The saturation field of a spin-½ Heisenberg strip with one site, two triangles and two squares per cell

Each site n ∈ ℤ has a spin Sₙ of length ½ (ħ = 1), and

H = H₀ − h Sᶻ_total, with H₀ = Σₙ [Sₙ·Sₙ₊₁ − Sₙ·Sₙ₊₂ + Sₙ·Sₙ₊₄].

Bracket h_sat, the least h at which the polarized state is a ground state.

Bounds are rounded outwards (lower ones down, upper ones up), but values after ≈ are rounded to the nearest.

The polarized state has ⟨H₀⟩ = 2 × 1/4 − 1/4 = 0.25 per site. A magnon (one spin lowered by a step) of momentum k costs h + T(k), with T(k) = −1 + cos k − cos 2k + cos 4k.

With u = cos k, h + T = h + 8u⁴ − 10u² + u + 1. This is h at k = 0 and h − 2 at k = π. Over all k, the largest root in h occurs at k ≈ 0.803π. Below it a magnon lowers the energy, so h_sat ≥ h₁ ≈ 2.927697.

For each spin let ν = ½ − Sᶻ and β = S⁺. Then, summing the quadratic form over sites, H = const + β†(h + T)β + V, with

V = Σₙ [νₙνₙ₊₁ − νₙνₙ₊₂ + νₙνₙ₊₄].

Magnons attract through νₙνₙ₊₂, so h₁ might not suffice.

From above, H is the sum of the translates of

K = (1/4) (S₁·S₂ + S₂·S₃ + S₃·S₄ + S₄·S₅) − (1/3) (S₁·S₃ + S₂·S₄ + S₃·S₅) + S₁·S₅ − h[(1/5) (Sᶻ₁ + Sᶻ₂ + Sᶻ₃ + Sᶻ₄ + Sᶻ₅)],

whose polarized state lies below all its states with 1, 2, 3 and 4 magnons beyond h ≈ 4.866, 3.354, 2.236 and 1.216 respectively (no larger number needs more than the highest of these), so h_sat ≤ 4.866. Adding to K the best terms that cancel between translates gives 2.92770.

So 2.92769 ≤ h_sat ≤ 2.92770, which is within 0.00001 of h₁. The upper bound comes from K with the best terms added, by a separate certificate that is not printed.

With coupling g on Sₙ·Sₙ₊₁ + Sₙ·Sₙ₊₄, the cluster S₁…S₇ confirms each h₁ as h_sat to 0.00001:

g | h₁ | reached at
0.25 | 0.5 | k = π
0.5 | 1.1881 | k ≈ 0.847π
1.5 | 4.7484 | k ≈ 0.790π
2 | 6.5893 | k ≈ 0.783π
3 | 10.2913 | k ≈ 0.776π